# Selected configuration interaction with a rigorous bound on everything left out: 7 electrons in 5 orbitals of HOCH₂···H···OOH with H1 1.10 Å from C and 2.26 Å from O7

The reacting complex HOCH₂···H···OOH, with H1 1.10 Å from C and 2.26 Å from O7, in a straight line. We keep 7 electrons in 5 localized ROHF/6-31G orbitals of the doublet, and freeze the other 28. Filled in the mean field: 1 = s(O7), 2 = p(O7), 3 = σ(H1–C). Half filled: 4 = p′(O7). Empty: 5 = σ*(H1–C). The exchange integrals (pq|pq) listed below are rounded up, to keep the repulsion positive.

H = Σ h_pq E_pq + ½ Σ (pq|rs) (E_pq E_rs − δ_qr E_ps), where E_pq = a†_p↑ a_q↑ + a†_p↓ a_q↓. It is defined by these rounded integrals, in units of 10 millihartree, with h_pq = h_qp and (pq|rs) = (qp|rs) = (rs|pq). Any others are zero.
h11 = −448, h22 = −391, h33 = −239, h44 = −380, h55 = −156, h12 = −5, h13 = −3, h15 = 8, h23 = −1, h25 = 12, h35 = −20
(11|11) = 84, (11|22) = 77, (11|33) = 21, (11|44) = 76, (11|55) = 22, (22|22) = 81, (22|33) = 21, (22|44) = 71, (22|55) = 23, (33|33) = 69, (33|44) = 20, (33|55) = 64, (44|44) = 78, (44|55) = 21, (55|55) = 63
(12|12) = 15, (13|13) = 1, (14|14) = 15, (15|15) = 1, (23|23) = 1, (24|24) = 4, (25|25) = 1, (35|35) = 16, (45|45) = 1
(11|13) = 1, (11|15) = −3, (11|25) = −4, (11|35) = 4, (22|13) = 1, (22|15) = −2, (22|25) = −4, (22|35) = 4, (33|12) = 3, (33|13) = −1, (33|15) = 1, (33|25) = 2, (44|15) = −2, (44|25) = −4, (44|35) = 4, (55|12) = 3, (55|13) = −1, (55|15) = 1, (55|25) = 2, (55|35) = 2
(12|15) = −1, (12|35) = 1, (14|45) = −1, (23|35) = 1

Proved bounds are rounded outwards, and the gaps between them come from the printed numbers. Means, estimates and other approximate numbers below are rounded one at a time, so a list of them can miss its exact total in the last digit, and one that shows as zero may just be small.

Let E be the lowest energy of 7 electrons with total spin 1/2. Diagonalizing H among a few configurations gives an upper bound, and second-order perturbation theory estimates what the others add. The aim is to turn that estimate into a lower bound, without using any matrix element between two of the others. Write n1 = E_11, T12 = E_12 + E_21 and so on.

## A cheap bound that depends only on the occupations

Let δn = n − (2, 2, 2, 1, 0), and let X_pq be δn_p for p = q and T_pq for p < q. Let W = ½ Σ (pq|rs) X_pq X_rs, summed over p ≤ q and r ≤ s. Then H − W is a one-electron operator, which is h plus the mean field's Hartree potential, less its Hartree energy and the self-interaction ½ Σ (pr|rq) E_pq:
H − W = −1573 − 66 δn1 − 13 δn2 − 40.5 δn3 − 17 δn4 + 42 δn5 + T12 − T13 − 0.5 T15 − T23 − 3 T25 − T35
Completing the square on each T in W leaves a screened repulsion between the δn alone. Rounded, with its diagonal lowered until an exact Cholesky factorization shows that W − W′ is a sum of squares, it is
W′ = 27 δn1² + 28.5 δn2² + 30 δn3² + 27.5 δn4² + 27 δn5² + 52 δn1 δn2 + 34 δn1 δn3 + 52 δn1 δn4 + 34 δn1 δn5 + 33 δn2 δn3 + 50 δn2 δn4 + 34 δn2 δn5 + 31 δn3 δn4 + 57 δn3 δn5 + 31 δn4 δn5
Squaring a_p ± a_q and its adjoint shows that ±T_pq is at most n_p + n_q, at most 4 − n_p − n_q, and so at most 2. Bound each T in H − W by the first of these if the mean field puts fewer than two electrons in p and q, by the second if it puts more, and otherwise by 2. Then H ≥ M, where
M = −1582 − 64 δn1 − 11 δn2 − 38.5 δn3 − 17 δn4 + 42 δn5 + W′

From here on, write the occupations in a row, and measure energies from that of the mean-field determinant 22210, which is −1545. M is −37 there, so it is a poor bound by itself. But it is positive for most occupations, and only two of the 30 ways to occupy the orbitals with this spin have M ≤ 0:
22210: −37, 21220: −37

## Completing the square on the coupling

Let P project on some chosen occupations, with all their spin couplings, and Q on the rest. Take an energy L below the M of all the rest, and let D = Q (M − L) Q and C = Q H P. Then
H − L = (D + C)† D⁻¹ (D + C) + Q (H − M) Q + [P (H − L) P − C† D⁻¹ C].
The first two terms are nonnegative, so E ≥ L whenever the small matrix in brackets is. That matrix is second-order perturbation theory, with M in its denominators in place of the true energies. In each round below, the matrix in brackets was checked to be positive in exact arithmetic, and the upper bound, which is the lowest eigenvalue of PHP rounded up, was checked too. We stop if the two bounds differ by less than 1 millihartree plus 12% of the upper bound's size. Start with P as the occupations just listed.

## Round 1

P has two states. The upper bound is 0.00, and the highest L that works is −2.11. The lowest eigenvector x of the matrix in brackets has its main weights of about 1.00 on 22210.
For the main occupations outside P, the table shows the length v of the part of Hx that has them, the mean energy H̄ of that part, and how much it lowers the energy of x in perturbation theory and in the bound. The table has up to ten of them, those for which its last column is largest.

| occupations | v | H̄ | M | v²/(H̄ − L) | v²/(M − L) |
| --- | --- | --- | --- | --- | --- |
| 22012 | 16.00 | 173.0 | 124 | 1.46 | 2.03 |
| 20212 | 1.00 | 305.0 | 155 | 0.00 | 0.01 |
| 12211 | 2.45 | 174.0 | 89 | 0.03 | 0.07 |
| 02212 | 1.00 | 421.0 | 255 | 0.00 | 0.00 |

Summed over everything outside P, with unrounded values, the energy of x is lowered by about 1.50 in perturbation theory and by 2.11 in the bound.
In the table, the difference is largest for 22012, so move that into P.

## Round 2

P has three states. The upper bound is −1.46, and the highest L that works is −1.55. The lowest eigenvector x of the matrix in brackets has its main weights of about 0.99 on 22210.

Summed over everything outside P, with unrounded values, the energy of x is lowered by about 0.04 in perturbation theory and by 0.08 in the bound.
The two bounds are now close, so stop here.

## Result

So −1546.55 ≤ E ≤ −1546.46 is proved for this Hamiltonian. The window is 0.09 wide (about 0.90 millihartree), against the 1.46 by which the upper bound lies below the mean-field determinant. Diagonalizing in floating point gives E ≈ −1546.51, which isn't part of the proof.

# The same method for 7 electrons in 5 orbitals of HOCH₂···H···OOH with H1 1.14 Å from C and 1.67 Å from O7

The reacting complex HOCH₂···H···OOH, with H1 1.14 Å from C and 1.67 Å from O7, in a straight line. We keep 7 electrons in 5 localized ROHF/6-31G orbitals of the doublet, and freeze the other 28. Filled in the mean field: 1 = s(O7), 2 = p(O7), 3 = σ(H1–C). Half filled: 4 = p′(O7). Empty: 5 = σ*(H1–C). The exchange integrals (pq|pq) listed below are rounded up, to keep the repulsion positive.

H = Σ h_pq E_pq + ½ Σ (pq|rs) (E_pq E_rs − δ_qr E_ps), where E_pq = a†_p↑ a_q↑ + a†_p↓ a_q↓. It is defined by these rounded integrals, in units of 10 millihartree, with h_pq = h_qp and (pq|rs) = (qp|rs) = (rs|pq). Any others are zero.
h11 = −461, h22 = −404, h33 = −263, h44 = −391, h55 = −190, h12 = −9, h13 = −9, h15 = 17, h23 = −6, h25 = 20, h35 = −30
(11|11) = 84, (11|22) = 77, (11|33) = 26, (11|44) = 75, (11|55) = 30, (22|22) = 81, (22|33) = 27, (22|44) = 71, (22|55) = 31, (33|33) = 68, (33|44) = 25, (33|55) = 63, (44|44) = 78, (44|55) = 28, (55|55) = 64
(12|12) = 15, (13|13) = 1, (14|14) = 15, (15|15) = 2, (23|23) = 1, (24|24) = 4, (25|25) = 3, (35|35) = 16, (45|45) = 1
(11|13) = 1, (11|15) = −6, (11|25) = −7, (11|35) = 6, (22|13) = 1, (22|15) = −4, (22|25) = −8, (22|35) = 6, (33|12) = 4, (33|13) = −2, (33|15) = 1, (33|25) = 4, (44|13) = 1, (44|15) = −5, (44|23) = −1, (44|25) = −7, (44|35) = 5, (55|12) = 5, (55|13) = −1, (55|15) = 1, (55|23) = 1, (55|25) = 4, (55|35) = 3
(12|15) = −2, (12|23) = 1, (12|35) = 2, (13|35) = 1, (14|45) = −1, (15|25) = 1, (15|35) = −1, (23|35) = 2, (24|45) = −1

Let E be the lowest energy of 7 electrons with total spin 1/2.

## A cheap bound that depends only on the occupations

Let δn = n − (2, 2, 2, 1, 0), and let X_pq be δn_p for p = q and T_pq for p < q. Let W = ½ Σ (pq|rs) X_pq X_rs, summed over p ≤ q and r ≤ s. Then H − W is a one-electron operator, which is h plus the mean field's Hartree potential, less its Hartree energy and the self-interaction ½ Σ (pr|rq) E_pq:
H − W = −1636 − 70.5 δn1 − 15 δn2 − 39 δn3 − 20 δn4 + 43 δn5 − 1.5 T12 − 7.5 T13 − 3.5 T15 − 7 T23 − 6.5 T25 − 2.5 T35
Completing the square on each T in W leaves a screened repulsion between the δn alone. Rounded, with its diagonal lowered until an exact Cholesky factorization shows that W − W′ is a sum of squares, it is
W′ = 27.5 δn1² + 27.5 δn2² + 28 δn3² + 26 δn4² + 27 δn5² + 53 δn1 δn2 + 37 δn1 δn3 + 50 δn1 δn4 + 40 δn1 δn5 + 39 δn2 δn3 + 47 δn2 δn4 + 42 δn2 δn5 + 36 δn3 δn4 + 54 δn3 δn5 + 39 δn4 δn5
Squaring a_p ± a_q and its adjoint shows that ±T_pq is at most n_p + n_q, at most 4 − n_p − n_q, and so at most 2. Bound each T in H − W by the first of these if the mean field puts fewer than two electrons in p and q, by the second if it puts more, and otherwise by 2. Then H ≥ M, where
M = −1661 − 61.5 δn1 − 6.5 δn2 − 24.5 δn3 − 20 δn4 + 43 δn5 + W′

From here on, write the occupations in a row, and measure energies from that of the mean-field determinant 22210, which is −1605. M is −56 there, so it is a poor bound by itself. But it is positive for most occupations, and only four of the 30 ways to occupy the orbitals with this spin have M ≤ 0:
22210: −56, 22120: −33.5, 21220: −63, 12220: −11

## Completing the square on the coupling

In each round below, the matrix in brackets was checked to be positive in exact arithmetic, and the upper bound, which is the lowest eigenvalue of PHP rounded up, was checked too. Start with P as the occupations just listed.

## Round 1

P has four states. The upper bound is 0.00, and the highest L that works is −4.43. The lowest eigenvector x of the matrix in brackets has its main weights of about 0.08 on 22120 and 0.91 on 21220.
So L is now limited by a state that is unlike the mean field. What lowers it most is its coupling to 21121, whose M is 9.93 above L, though that gives under half of the total lowering.

| occupations | v | H̄ | M | v²/(H̄ − L) | v²/(M − L) |
| --- | --- | --- | --- | --- | --- |
| 22201 | 0.99 | 105.0 | 21 | 0.01 | 0.04 |
| 22021 | 3.11 | 142.0 | 40 | 0.07 | 0.22 |
| 21121 | 5.77 | 90.9 | 5.5 | 0.35 | 3.35 |
| 21022 | 15.30 | 175.0 | 76 | 1.30 | 2.91 |
| 20221 | 0.96 | 110.0 | 4 | 0.01 | 0.11 |
| 12121 | 4.21 | 153.8 | 57.5 | 0.11 | 0.29 |
| 11221 | 1.24 | 161.0 | 56 | 0.01 | 0.03 |
| 11122 | 1.20 | 234.4 | 121.5 | 0.01 | 0.01 |
| 02221 | 1.95 | 232.0 | 112 | 0.02 | 0.03 |
| 01222 | 1.87 | 403.0 | 204 | 0.01 | 0.02 |

Summed over everything outside P, with unrounded values, the energy of x is lowered by about 1.90 in perturbation theory and by 7.03 in the bound.
In the table, the difference is largest for 21121 and 21022, so move those into P.

## Round 2

P has seven states. The upper bound is 0.00, and the highest L that works is −3.47. The lowest eigenvector x of the matrix in brackets has its main weights of about 1.00 on 22210.

| occupations | v | H̄ | M | v²/(H̄ − L) | v²/(M − L) |
| --- | --- | --- | --- | --- | --- |
| 22111 | 1.41 | 99.5 | 12.5 | 0.02 | 0.12 |
| 22012 | 16.00 | 173.0 | 83 | 1.45 | 2.96 |
| 21211 | 1.41 | 98.5 | 6 | 0.02 | 0.21 |
| 20212 | 3.00 | 280.0 | 93 | 0.03 | 0.09 |
| 12211 | 1.41 | 156.5 | 63 | 0.01 | 0.03 |
| 12112 | 1.41 | 237.5 | 128.5 | 0.01 | 0.02 |
| 11212 | 1.41 | 349.5 | 150 | 0.01 | 0.01 |
| 02212 | 2.00 | 400.0 | 211 | 0.01 | 0.02 |

Summed over everything outside P, with unrounded values, the energy of x is lowered by about 1.56 in perturbation theory and by 3.47 in the bound.
In the table, the difference is largest for 22012, so move that into P.

## Round 3

P has eight states. The upper bound is −1.46, and the highest L that works is −2.07. The lowest eigenvector x of the matrix in brackets has its main weights of about 0.99 on 22210.

| occupations | v | H̄ | M | v²/(H̄ − L) | v²/(M − L) |
| --- | --- | --- | --- | --- | --- |
| 22111 | 1.67 | 99.5 | 12.5 | 0.03 | 0.19 |
| 21211 | 1.30 | 99.0 | 6 | 0.02 | 0.21 |
| 21112 | 0.66 | 180.0 | 71.5 | 0.00 | 0.01 |
| 20212 | 2.89 | 280.0 | 93 | 0.03 | 0.09 |
| 12211 | 1.35 | 158.5 | 63 | 0.01 | 0.03 |
| 12112 | 2.33 | 237.5 | 128.5 | 0.02 | 0.04 |
| 11212 | 1.41 | 349.5 | 150 | 0.01 | 0.01 |
| 02212 | 1.90 | 400.0 | 211 | 0.01 | 0.02 |

Summed over everything outside P, with unrounded values, the energy of x is lowered by about 0.12 in perturbation theory and by 0.59 in the bound.
In the table, the difference is largest for 22111, 21211 and 20212, so move those into P.

## Round 4

P has 13 states. The upper bound is −1.54, and the highest L that works is −1.66. The lowest eigenvector x of the matrix in brackets has its main weights of about 0.99 on 22210.

Summed over everything outside P, with unrounded values, the energy of x is lowered by about 0.05 in perturbation theory and by 0.11 in the bound.
The two bounds are now close, so stop here.

## Result

So −1606.66 ≤ E ≤ −1606.54 is proved for this Hamiltonian. The window is 0.12 wide (about 1.2 millihartree), against the 1.54 by which the upper bound lies below the mean-field determinant. Diagonalizing in floating point gives E ≈ −1606.60, which isn't part of the proof.

# The same method for 7 electrons in 5 orbitals of HOCH₂···H···OOH with H1 1.32 Å from C and 1.19 Å from O7

The reacting complex HOCH₂···H···OOH, with H1 1.32 Å from C and 1.19 Å from O7, in a straight line. We keep 7 electrons in 5 localized ROHF/6-31G orbitals of the doublet, and freeze the other 28. Filled in the mean field: 1 = s(O7), 2 = p(O7), 3 = σ(H1–C). Half filled: 4 = p′(O7). Empty: 5 = σ*(H1–C). The exchange integrals (pq|pq) listed below are rounded up, to keep the repulsion positive.

H = Σ h_pq E_pq + ½ Σ (pq|rs) (E_pq E_rs − δ_qr E_ps), where E_pq = a†_p↑ a_q↑ + a†_p↓ a_q↓. It is defined by these rounded integrals, in units of 5 millihartree, with h_pq = h_qp and (pq|rs) = (qp|rs) = (rs|pq). Any others are zero.
h11 = −954, h22 = −837, h33 = −536, h44 = −802, h55 = −471, h12 = −22, h13 = −37, h15 = 62, h23 = −26, h25 = 50, h35 = −80
(11|11) = 168, (11|22) = 153, (11|33) = 63, (11|44) = 151, (11|55) = 87, (22|22) = 161, (22|33) = 62, (22|44) = 142, (22|55) = 85, (33|33) = 127, (33|44) = 56, (33|55) = 117, (44|44) = 155, (44|55) = 77, (55|55) = 127
(12|12) = 30, (13|13) = 2, (14|14) = 29, (15|15) = 8, (23|23) = 3, (24|24) = 8, (25|25) = 11, (35|35) = 29, (45|45) = 2
(11|12) = 3, (11|13) = 3, (11|15) = −22, (11|23) = −1, (11|25) = −19, (11|35) = 18, (22|12) = −3, (22|13) = 4, (22|15) = −16, (22|23) = −2, (22|25) = −20, (22|35) = 18, (33|12) = 11, (33|13) = −2, (33|15) = 7, (33|23) = 4, (33|25) = 13, (33|35) = −4, (44|12) = −1, (44|13) = 2, (44|15) = −19, (44|23) = −2, (44|25) = −19, (44|35) = 15, (55|12) = 16, (55|13) = 1, (55|15) = 2, (55|23) = 6, (55|25) = 11, (55|35) = 11
(12|13) = −1, (12|15) = −4, (12|23) = 4, (12|25) = 2, (12|35) = 5, (13|23) = 1, (13|35) = 5, (14|24) = −2, (14|45) = −5, (15|23) = 1, (15|25) = 7, (15|35) = −2, (23|25) = 3, (23|35) = 6, (24|45) = −2, (25|35) = 2

Let E be the lowest energy of 7 electrons with total spin 1/2.

## A cheap bound that depends only on the occupations

Let δn = n − (2, 2, 2, 1, 0), and let X_pq be δn_p for p = q and T_pq for p < q. Let W = ½ Σ (pq|rs) X_pq X_rs, summed over p ≤ q and r ≤ s. Then H − W is a one-electron operator, which is h plus the mean field's Hartree potential, less its Hartree energy and the self-interaction ½ Σ (pr|rq) E_pq:
H − W = −3364.5 − 153.5 δn1 − 49.5 δn2 − 56.5 δn3 − 46 δn4 + 95.5 δn5 − 4 T12 − 26.5 T13 − 10 T15 − 27.5 T23 − 16.5 T25 − 6 T35
Completing the square on each T in W leaves a screened repulsion between the δn alone. Rounded, with its diagonal lowered until an exact Cholesky factorization shows that W − W′ is a sum of squares, it is
W′ = 48.5 δn1² + 53 δn2² + 52.5 δn3² + 49.5 δn4² + 52.5 δn5² + 99 δn1 δn2 + 88 δn1 δn3 + 90 δn1 δn4 + 92 δn1 δn5 + 92 δn2 δn3 + 91 δn2 δn4 + 98 δn2 δn5 + 82 δn3 δn4 + 101 δn3 δn5 + 87 δn4 δn5
Squaring a_p ± a_q and its adjoint shows that ±T_pq is at most n_p + n_q, at most 4 − n_p − n_q, and so at most 2. Bound each T in H − W by the first of these if the mean field puts fewer than two electrons in p and q, by the second if it puts more, and otherwise by 2. Then H ≥ M, where
M = −3429.5 − 123 δn1 − 18 δn2 − 2.5 δn3 − 46 δn4 + 95.5 δn5 + W′

From here on, write the occupations in a row, and measure energies from that of the mean-field determinant 22210, which is −3297. M is −132.5 there, so it is a poor bound by itself. But it is positive for most occupations, and only nine of the 30 ways to occupy the orbitals with this spin have M ≤ 0:
22210: −132.5, 22120: −156, 22111: −30.5, 22021: −45, 21220: −149, 21211: −11.5, 21121: −48, 20221: −24, 12220: −47.5

## Completing the square on the coupling

In each round below, the matrix in brackets was checked to be positive in exact arithmetic, and the upper bound, which is the lowest eigenvalue of PHP rounded up, was checked too. Start with P as the occupations just listed.

## Round 1

P has twelve states. The upper bound is −0.88, and the highest L that works is −17.94. The lowest eigenvector x of the matrix in brackets has its main weights of about 0.30 on 22120, 0.02 on 22021, 0.65 on 21220 and 0.02 on 21121.
So L is now limited by a state that is unlike the mean field. What lowers it most is its coupling to 21022, whose M is 78.94 above L.

| occupations | v | H̄ | M | v²/(H̄ − L) | v²/(M − L) |
| --- | --- | --- | --- | --- | --- |
| 22201 | 2.24 | 200.0 | 24 | 0.02 | 0.12 |
| 21022 | 28.88 | 349.0 | 61 | 2.27 | 10.57 |
| 20122 | 8.32 | 380.0 | 75 | 0.17 | 0.74 |
| 12121 | 20.19 | 273.9 | 55.5 | 1.40 | 5.55 |
| 12022 | 5.15 | 455.0 | 166.5 | 0.06 | 0.14 |
| 11221 | 6.29 | 344.7 | 76.5 | 0.11 | 0.42 |
| 11122 | 4.70 | 486.0 | 177.5 | 0.04 | 0.11 |
| 10222 | 4.54 | 635.0 | 215.5 | 0.03 | 0.09 |
| 02221 | 4.24 | 453.0 | 182 | 0.04 | 0.09 |
| 01222 | 5.62 | 745.0 | 320 | 0.04 | 0.09 |

Summed over everything outside P, with unrounded values, the energy of x is lowered by about 4.24 in perturbation theory and by 18.04 in the bound.
In the table, the difference is largest for 21022 and 12121, so move those into P.

## Round 2

P has 15 states. The upper bound is −4.27, and the highest L that works is −11.57. The lowest eigenvector x of the matrix in brackets has its main weights of about 1.00 on 22210.

| occupations | v | H̄ | M | v²/(H̄ − L) | v²/(M − L) |
| --- | --- | --- | --- | --- | --- |
| 22012 | 29.47 | 330.0 | 79.5 | 2.54 | 9.54 |
| 21112 | 2.35 | 347.4 | 88.5 | 0.02 | 0.06 |
| 20212 | 11.55 | 522.0 | 124.5 | 0.25 | 0.98 |
| 12211 | 7.08 | 319.1 | 95 | 0.15 | 0.47 |
| 12112 | 3.33 | 446.3 | 197 | 0.02 | 0.05 |
| 11212 | 10.19 | 647.5 | 230 | 0.16 | 0.43 |
| 02212 | 8.08 | 732.0 | 340.5 | 0.09 | 0.19 |

Summed over everything outside P, with unrounded values, the energy of x is lowered by about 3.23 in perturbation theory and by 11.71 in the bound.
In the table, the difference is largest for 22012, so move that into P.

## Round 3

P has 16 states. The upper bound is −4.27, and the highest L that works is −6.15. The lowest eigenvector x of the matrix in brackets has its main weights of about 0.29 on 22120, 0.65 on 21220 and 0.02 on 21121.
So L is now limited by a state that is unlike the mean field. What lowers it most is its coupling to 11221, whose M is 82.65 above L, though that gives under half of the total lowering.

| occupations | v | H̄ | M | v²/(H̄ − L) | v²/(M − L) |
| --- | --- | --- | --- | --- | --- |
| 22201 | 2.37 | 200.0 | 24 | 0.03 | 0.19 |
| 22102 | 1.97 | 345.0 | 125 | 0.01 | 0.03 |
| 20122 | 6.51 | 380.0 | 75 | 0.11 | 0.52 |
| 12022 | 5.00 | 455.0 | 166.5 | 0.05 | 0.14 |
| 11221 | 7.54 | 354.3 | 76.5 | 0.16 | 0.69 |
| 11122 | 5.07 | 463.6 | 177.5 | 0.05 | 0.14 |
| 10222 | 4.81 | 635.0 | 215.5 | 0.04 | 0.10 |
| 02221 | 2.59 | 453.0 | 182 | 0.01 | 0.04 |
| 02122 | 5.22 | 596.0 | 285 | 0.05 | 0.09 |
| 01222 | 5.63 | 745.0 | 320 | 0.04 | 0.10 |

Summed over everything outside P, with unrounded values, the energy of x is lowered by about 0.56 in perturbation theory and by 2.06 in the bound.
In the table, the difference is largest for 22201, 20122 and 11221, so move those into P.

## Round 4

P has 20 states. The upper bound is −4.50, and the highest L that works is −5.09. The lowest eigenvector x of the matrix in brackets has its main weights of about 0.28 on 22120, 0.67 on 21220 and 0.02 on 21121.
So L is now limited by a state that is unlike the mean field. What lowers it most is its coupling to 11122, whose M is 182.59 above L, though that gives under half of the total lowering.

Summed over everything outside P, with unrounded values, the energy of x is lowered by about 0.24 in perturbation theory and by 0.59 in the bound.
The two bounds are now close, so stop here.

## Result

So −3302.09 ≤ E ≤ −3301.50 is proved for this Hamiltonian. The window is 0.59 wide (about 2.9 millihartree), against the 4.5 by which the upper bound lies below the mean-field determinant. Diagonalizing in floating point gives E ≈ −3301.74, which isn't part of the proof.